A lower bound from overlapping impurity models for the cation of octadecanonaene in the Hubbard model

The neutral parent is C₁₈H₂₀, with the SMILES C=CC=CC=CC=CC=CC=CC=CC=CC=C. Its 18 carbons, numbered in that order, have one π orbital each, and the 17 bonds are 1–2–…–18. The Hamiltonian is H = −t Σ hᵢⱼ + U Σ nᵢ↑nᵢ↓, where hᵢⱼ = Σσ (c†ᵢσ cⱼσ + h.c.) hops along a bond. Here t = 1 and U = 2, so energies are in units of t.

We bound E₀, the lowest energy of this finite lattice model with 17 π electrons, by writing H as small impurity models plus free electrons.

Bounds are rounded outwards (lower ones down, upper ones up). Gaps and their percentages come from the printed numbers.

The Hückel levels are ±1.973, ±1.892, ±1.759, ±1.578, ±1.355, ±1.094, ±0.803, ±0.491 and ±0.165, so 17 free electrons leave an open shell, with one in the orbital at −0.165. The best determinant found gives −14.168 and a matrix-product state of bond dimension 320 gives E₀ ≤ −15.376. The difference, 1.208, serves as the correlation energy.

Let P be the spin-summed density matrix of free electrons at a temperature τ. For τ = 0.5, the best of seven tried for single atoms, the chemical potential is −0.15 and the occupations, each rounded from its full value, are 1.95, 1.94, 1.92, 1.89, 1.84, 1.74, 1.57, 1.33, 1.02, 0.70, 0.44, 0.26, 0.15, 0.09, 0.06, 0.04 and 0.03 (×2). In P, atom i is tied to just one other orbital, its bath fᵢ ∝ Σ Pᵢⱼcⱼ over j ≠ i. Since 2n↑n↓ = (n − 1)² + (n − 1), we take from H, for each atom, the two-orbital piece (nᵢ − 1)² − vΣσ(c†ᵢσfᵢσ + h.c.) + a(nᵢ − 1) + b(Σσ f†ᵢσfᵢσ − 1), with fᵢ normalized. What remains has no interaction, and the lowest energies of all the parts add up to a lower bound, although the fᵢ overlap. A piece's lowest energy is taken over all electron numbers. Below, fᵢ is row i of 100P, rounded and without its smallest entries, for the first of the equivalent atoms; v, a and b are tuned; and the slack is the piece's mean in the symmetry-averaged trial state less its bound.

atoms | fᵢ ∝ | v | a | b | energy ≥ | slack
1, 18 | 65c₂ − 11c₄ + 4c₃ | 0.34 | 0.39 | 0.22 | −0.3485 | 0.074
2, 17 | 65c₁ + 54c₃ − 9c₅ + 3c₄ | 0.65 | 0.18 | 0.13 | −0.8933 | 0.056
3, 16 | 56c₄ + 54c₂ − 9c₆ + 4c₁ + 3c₅ | 0.42 | 0.36 | 0.18 | −0.4830 | 0.114
4, 15 | 56c₃ + 56c₅ − 11c₁ − 9c₇ + 3c₂ + 3c₆ | 0.49 | 0.29 | 0.12 | −0.6052 | 0.078
5, 14 | 56c₄ + 56c₆ − 9c₂ − 9c₈ + 3c₃ + 3c₇ | 0.47 | 0.39 | 0.2 | −0.5709 | 0.100
6, 13 | 56c₅ + 56c₇ − 9c₃ − 9c₉ + 3c₄ + 3c₈ | 0.48 | 0.37 | 0.18 | −0.5886 | 0.088
7, 12 | 56c₆ + 56c₈ − 9c₄ − 9c₁₀ + 3c₅ + 3c₉ | 0.47 | 0.37 | 0.19 | −0.5703 | 0.094
8, 11 | 56c₇ + 56c₉ − 9c₅ − 9c₁₁ + 3c₆ + 3c₁₀ | 0.48 | 0.37 | 0.18 | −0.5886 | 0.090
9, 10 | 56c₈ + 56c₁₀ − 9c₆ − 9c₁₂ + 3c₇ + 3c₁₁ | 0.47 | 0.36 | 0.18 | −0.5703 | 0.092

The 18 pieces add up to at least −10.4374. H's one-body matrix less theirs has eigenvalues e = −1.429, −1.317, −1.155, −0.988, −0.822, −0.657, −0.528, −0.462, −0.459, −0.458, −0.442, −0.440, −0.425, −0.310, −0.125, 0.094, 0.256 and 0.348, and the remainder is Σ e(n − 1) over those orbitals, plus (U/2)(17 − 18) = −1. With 17 electrons Σ e(n − 1) is at least −5.856, so E₀ ≥ −1 − 5.856 − 10.4374 = −17.2934. The 18 pieces' slacks add up to 1.572, which is 82% of the 1.9174 between this and the upper bound.

With P unrounded, τ sets how far the baths reach. A piece can also be a bond with its baths (orthogonalized to it and each other), any one-body terms and tuned shares of U. Each bound is found and verified in about 0.4 s for atoms and 2.0 s for bonds, and gaps are shares of the correlation energy.

τ | neighbours' share of Σ Pᵢⱼ², i ≠ j | E₀ ≥ from 18 atoms | gap | E₀ ≥ from 17 bonds | gap
0.1 | 87% | −18.107 | 226% | −16.912 | 127%
0.2 | 90% | −17.786 | 200% | −16.678 | 108%
0.3 | 94% | −17.517 | 177% | −16.435 | 88%
0.5 | 97% | −17.297 | 159% | −16.148 | 64%
0.7 | 99% | −17.312 | 160% | −16.072 | 58%
1 | 99.5% | −17.399 | 167% | −16.147 | 64%
2 | 99.9% | −17.565 | 181% | −16.271 | 74%

At τ = 0.7, the 16 connected triples with their baths (up to six orbitals, 42 s) give E₀ ≥ −15.799, a gap of 35%. Without baths, the bounds and gaps are −22.055 (553%) for atoms, −19.874 (372%) for bonds, −17.237 (154%) for triples and −16.272 (74%) for connected sets of four. At best, −15.799 ≤ E₀ ≤ −15.376. At other U, the best of those temperatures give:

U | best determinant | E₀ ≤ | τ | E₀ ≥ from atoms | gap | τ | E₀ ≥ from bonds | gap
0.5 | −20.055 | −20.136 | 0.1 | −20.579 | 547% | 0.2 | −20.320 | 227%
1 | −18.062 | −18.384 | 0.3 | −19.344 | 298% | 0.3 | −18.802 | 130%
4 | −8.828 | −11.195 | 2 | −14.237 | 129% | 1 | −12.303 | 47%
8 | −5.125 | −7.278 | 2 | −11.106 | 178% | 2 | −9.070 | 83%